Bose–Hubbard model on the zigzag chain at fixed chemical potential: moment bootstrap

Each site of the infinite zigzag chain (short bonds join i to i + 1, and long bonds i to i + 2) holds any number of bosons, n = b†b. A site has 2 short bonds and 2 long bonds.
H = −Σ_short (b_i†b_j + h.c.) − ¼ Σ_long (b_i†b_j + h.c.) + 10 Σ n_i(n_i − 1) − 14 Σ n_i.
Bound e, the lowest energy per site over all particle numbers.

Bounds and proved ranges are rounded outwards (lower ends down, upper ends up). Gaps come from the rounded bounds.

For a first lower bound, dropping (b_i − b_j)†(b_i − b_j) ≥ 0 from every bond leaves 10n(n − 1) − (33/2)n on each site. For n = 0, 1, 2, … this convex function starts 0, −33/2, −13, 21/2, so e ≥ −33/2.

Trial states give the upper bounds −14.0002 from a mean-field product with ⟨n⟩ = 1.01 and |⟨b⟩| = 0.14; −14.1668 from a product of clusters of 4 sites; −14.1327, −14.2354, −14.2357 and −14.2358 from matrix-product states of bond dimension 2, 4, 8 and 12.

The bootstrap works with the moments of a large periodic lattice's ground state, which stays a ground state when averaged over the space group, complex conjugation and the global phase. Let 1 be a neighbour of site 0 across a short bond and 2 be a neighbour across a long bond, and average over the choices. Then
e = −14⟨n⟩ + 10⟨b†²b²⟩ − 2⟨b₀†b₁⟩ − ½⟨b₀†b₂⟩.
Minimizing this under constraints that the ground state obeys gives a lower bound. For any operators O, the matrix ⟨O†O′⟩ is positive (positivity), and ⟨[H, O]⟩ = 0 (stationarity). As no O can lower the energy, the matrix G(O, O′) = ½⟨O†[H, O′] + O′†[H, O]⟩ is positive too (stability). For example,
G(b, b) = 14⟨n⟩ − 20⟨b†²b²⟩ + 2⟨b₀†b₁⟩ + ½⟨b₀†b₂⟩
G(b†, b†) = −14 + 26⟨n⟩ + 20⟨b†²b²⟩ − 2⟨b₀†b₁⟩ − ½⟨b₀†b₂⟩
G(n, n) = 2⟨b₀†b₁⟩ + ½⟨b₀†b₂⟩
G(b², b²) = 8⟨b†²b²⟩ − 40⟨b†³b³⟩ + 4⟨b₀†²b₀b₁⟩ + ⟨b₀†²b₀b₂⟩
G(b†b², b†b²) = −6⟨b†²b²⟩ − 46⟨b†³b³⟩ − 20⟨b†⁴b⁴⟩ + 4⟨b₀†²b₀b₁⟩ + ⟨b₀†²b₀b₂⟩ + 2⟨b₀†³b₀²b₁⟩ + ½⟨b₀†³b₀²b₂⟩
G(b†², b†²) = −16 + 208⟨n⟩ + 232⟨b†²b²⟩ + 40⟨b†³b³⟩ − 8⟨b₀†b₁⟩ − 2⟨b₀†b₂⟩ − 4⟨b₀†²b₀b₁⟩ − ⟨b₀†²b₀b₂⟩
G(b, b†b²) = −6⟨b†²b²⟩ − 20⟨b†³b³⟩ + 2⟨b₀†²b₀b₁⟩ + ½⟨b₀†²b₀b₂⟩

The first rung is positivity for the operators 1, b₀², b₀³, and b, b† and n on site 0 and its 4 neighbours. Later rungs add stationarity and stability, which grow with the moments in use, and these groups of operators with their adjoints (not counting any that the first rung has):
hops (8 operators): b_i†b_j, n_j on bonds at site 0
far (48 operators): b within seven steps
two-step (20 operators): b_i†b_k for two-step paths that contain site 0, other than the hops
cubics (42 operators): b_i, n_i b_i, n_i b_j, b_i†b_j² on the hops' bonds
pairs (17 operators): b_i², b_i b_j there
quartics (25 operators): b_i†²b_i², b_i†²b_i b_j, n_i n_j there
integers: ⟨O†(n₀ − m)(n₀ − m − 1)O′⟩ is positive, for m = 0…3 and O of degree 2 or less
Each dual certificate is checked in interval arithmetic. Its residual is controlled by a priori bounds ⟨b†ᵏbᵏ⟩ ≤ 1.9, 1.6, 0.59, 0.19, … for k = 1, 2, …, which follow from G(bᵏ, bᵏ) ≥ 0.

Each row keeps the earlier constraints. Where there was a choice, the first column shows the gap that each candidate would leave, and the best was taken. Gaps to −14.2358 are relative to the size of the best trial state's hopping energy, which is 0.495.
gap if added | added | moments | largest matrix | e ≥ | gap | seconds (other candidates excluded)
– | first rung | 11 | 6 | −17.5563 | 671% | 0.03
– | stationarity and stability | 17 | 6 | −17.5563 | 671% | 0.04
hops 131%, far 671%, two-step 191%, cubics 195%, pairs 671%, quartics 254%, integers 457% | hops | 84 | 14 | −14.8857 | 131% | 0.09
far 131%, two-step 113%, cubics 125%, pairs 130%, quartics 7.1%, integers 106% | quartics | 221 | 39 | −14.2708 | 7.1% | 0.2
far 7.1%, two-step 4.0%, cubics 4.1%, pairs 7.1%, integers 5.1% | two-step | 407 | 59 | −14.2555 | 4.0% | 0.6
far 3.8%, cubics 2.8%, pairs 3.9%, integers 3.2% | cubics | 589 | 59 | −14.2497 | 2.8% | 1
far 1.8%, pairs 2.8%, integers 2.1% | far | 1170 | 59 | −14.2448 | 1.8% | 6
pairs 1.8%, integers 1.2% | integers | 1191 | 59 | −14.2416 | 1.2% | 5
– | pairs | 1191 | 59 | −14.2415 | 1.2% | 8
The last rung has 175 stationarity equations. Its gap is 106%* without quartics, 79% without stability, 2.6% without hops, 2.6% without cubics, 2.1% without far, 2.0% without two-step, 1.8% without integers, 1.8% without stationarity and still 1.2% without pairs. An asterisk means that the solver stalled short of the optimum, and the entry is the best that was certified with those constraints or some of them.

Some optimal moments of the first and last rungs follow. They are uncertified, and quantities at an optimum use their unrounded values. Extremizing a moment on the last rung, with the energy held below the best trial state's, proves a range for it. A dash marks a first-rung moment that isn't in e, or a range that wasn't calculated.
moment | first rung | last rung | proved range
⟨n⟩ | 1.3250 | 1.0015 | 0.9997 to 1.0077
⟨b†²b²⟩ | 0.431 | 0.029 | 0.025 to 0.042
⟨b₀†b₁⟩ | 1.325 | 0.226 | 0.217 to 0.240
⟨b₀†b₂⟩ | 1.325 | 0.109 | –
⟨n₀n₁⟩ | – | 0.992 | –
⟨b†³b³⟩ | – | 0.0002 | –
At the last optimum, G(b, b†b²)² ≤ G(b, b) G(b†b², b†b²) reads 0.0917² ≤ 14.0 × 0.357. The bounds leave open whether the density is exactly 1. In all, −14.2415 ≤ e ≤ −14.2358. Fitted to the last rung's moments, the operator A ≈ b₀ + 6.36n₀b₀ − 0.59 Σ_short b_j + 0.51 Σ_long b_j − 0.14n₀ Σ_short b_j − 0.17n₀ Σ_long b_j − 4.58 Σ_short n_j b_j + 0.95 Σ_long n_j b_j has ⟨A†A⟩ = 0.0089 before rounding, against 1.0 for its first term alone, so its square is a nearly tight constraint.

With stationarity, stability, hops, quartics and two-step added, at other chemical potentials:
coefficient of Σ n | e ≥ | trial state's e | ⟨n⟩
−4 | −4.314 | −4.235 | 0.922 to 1.002
−9 | −9.259 | −9.235 | 0.977 to 1.004
−19 | −20.61 | −20.35 | 1.29 to 1.72
−24 | −29.27 | −28.80 | 1.65 to 2.01